Delsarte–Yudin and Cohn–Woo three-point bounds for 8 particles on the sphere S⁴ with the Coulomb repulsion 1/r

N = 8 classical particles lie on the unit sphere in ℝ⁵, and r is the chord between two. The energy E sums 1/r over all 28 pairs, and E₀ is its minimum.

Bounds are rounded outwards (lower ones down, upper ones up). The percentages that pairs and triples leave or close come from the printed bounds.

With t = x·y = 1 − r²/2, a pair has f(t) = 1/(2 − 2t)^(1/2). The zonal polynomials of S⁴ are P₁ = t, P₂ = (5t² − 1)/4, P₃ = (7t³ − 3t)/4, P₄ = (21t⁴ − 14t² + 1)/8, … By the addition theorem, each structure factor S_k = 1 + (1/4) Σ_pairs P_k(t) is a sum of squares. For h = Σ c_k P_k,
E = 32 c₀ − 4 h(1) + Σ_pairs (f − h) + 4 Σ_(k≥1) c_k S_k,
so E₀ ≥ 32 c₀ − 4 h(1) if h ≤ f and c₁, c₂, … ≥ 0.

Where should h touch f? The uniform moments are ⟨t^j⟩ = 0, 1/5, 0, … If S₁ to S_m vanished, a particle's 7 partners would have Σ t^j = 8⟨t^j⟩ − 1 = −1, 3/5, −1, … up to j = m. Rule m, the Gauss or Radau quadrature for these sums, puts w partners at each root t of a polynomial. As f's derivatives are nonnegative, its Hermite interpolant there is an h ≤ f. Each has c_k ≥ 0, and proves E₀ ≥ 4 Σ w f. The last column is the rule's own 1 + Σ w P_(m+1)(t), which no real configuration can make negative. All entries are calculated from the unrounded t and w.
m | polynomial | t (w) | f(t) | lower bound | S_(m+1)
1 | 7t + 1 | −1/7 (7) | 0.6614 | 18.520 | −0.57
2 | (t + 1)(15t + 1) | −1 (0.57), −1/15 (6.43) | 0.5000, 0.6847 | 18.7482 | 0.75
At m = 3, 5t² + 10t + 1 has a root outside (−1, 1). Rule 2 has S₄ = 2.3, S₅ = 0.17, S₆ = 1.1, S₇ = 0.65, S₈ = 1.9, and nothing negative up to k = 14, so by duality those degrees add nothing.

For an explicit h of degree 2, round the nodes to −1, −0.1, −0.1 (doubled where h is tangent). Calculated unrounded and shown to 5 decimals, f's divided differences are
order 0: 0.5, 0.6742, 0.6742
order 1: 0.19356, 0.30645
order 2: 0.12544
h = 0.5 + 0.19356(t + 1) + 0.12544(t + 1)(t + 0.1)
= 0.7061 + 0.33154t + 0.12544t²
= 0.73119 + 0.33154 P₁ + 0.10035 P₂.
Here f − h = (t + 1)(t + 0.1)² f⁽³⁾(ξ)/6 ≥ 0, h(1) = 1.1631 and E₀ ≥ 18.745.

Could real particles follow rule 2? Call its shells A, B. The polynomials ℓ_a = Σ ℓ_ak P_k that are 1 on shell a and 0 on the others are −0.0714 − 1.0714 P₁, 1.0714 + 1.0714 P₁. Sums of their products would be uniform averages, so a pair in shell c, at t, would carry 8 Σ ℓ_ak ℓ_bk P_k(t)/n_k − ℓ_a(1)δ_bc − ℓ_b(1)δ_ac triangles with the other sides a and b, where n_k = 1, 5 counts harmonics. The table uses the unrounded t and ℓ.
ab on c | Gram determinant | count
AA on A | −4 | 0.49
AB on A | −1.138 | −0.918
BB on A | −0.018 | 7.347
AA on B | −1.138 | −0.082
AB on B | −0.018 | 0.653
BB on B | 0.986 | 4.776
The count is negative for AB on A and AA on B. The count is positive, although a negative determinant forbids the triangle, for AA on A, BB on A and AB on B.

For three distinct particles x, y, z let u = x·y, v = x·z, p = y·z − uv and q = (1 − u²)(1 − v²). The zonal polynomials of the azimuths about x become Q₀ = 1, Q₁ = p, Q₂ = (4p² − q)/3, Q₃ = 2p³ − pq, Q₄ = (16p⁴ − 12p²q + q²)/5, Q₅ = (16p⁵ − 16p³q + 3pq²)/3, … Averaged over triples, M_k[i, j] = 6⟨u^i v^j Q_k⟩ + ⟨u^(i+j) (1 − u²)^k⟩ is positive semidefinite, by the same addition theorem, and the Gram determinant requires q ≥ p². A semidefinite program adds this up to total degree D, and interval arithmetic verifies its bound.
D | moments | nearest shells t (w) with w > 0.06, uncertified | lower bound | seconds
4 | 10 | −1 (0.6), −0.26 (1), −0.03 (5.4) | 18.7751 | 0.05
6 | 22 | −0.87 (0.8), −0.14 (2.3), 0 (3.9) | 18.7905 | 0.2
8 | 40 | −1 (0.4), −0.41 (1.6), 0 (5.1) | 18.80398 | 0.4
10 | 66 | −1 (0.4), −0.41 (1.6), 0 (5.1) | no gain | 0.5
12 | 101 | −1 (0.4), −0.41 (1.6), 0 (5.1) | no gain | 1.1

The best of 1000 numerical descents has, numerically, 2 kinds of site (6 + 2). Its pairs lie at t = −1 (×1), −1/2 (×6), 0 (×21), where f = 0.5000, 0.5774, 0.7071. Its verified energy gives 18.80398 ≤ E₀ ≤ 18.81335. Random positions average 22.400, so the correlation energy (the amount that the upper bound saves) is 3.587. Pairs alone leave 1.8% of the correlation energy. Triples close 41.3% of that at D = 4, 64.9% at D = 6, 85.6% at D = 8, 85.6% at D = 10 and 85.6% at D = 12, leaving 0.26%.

At D = 6 the gain over pairs (uncertified) falls to 20% without M₁ and 29% without M₂. It stays above 95% without any one of q ≥ p², M₀ and M₃. At D = 8, S₁ to S₄ are 0, 0.030, 0.93, 1.9 in the relaxed optimum (where 0 means under 10⁻⁴) and 0, 0.031, 0.98, 1.7 in the trial. On the trial, the certificate's slack comes from M₂ (97%) and smaller terms (3%). No pair's slack can exceed the gap, so interval bounds on it show that a ground state has every r ≥ 0.88.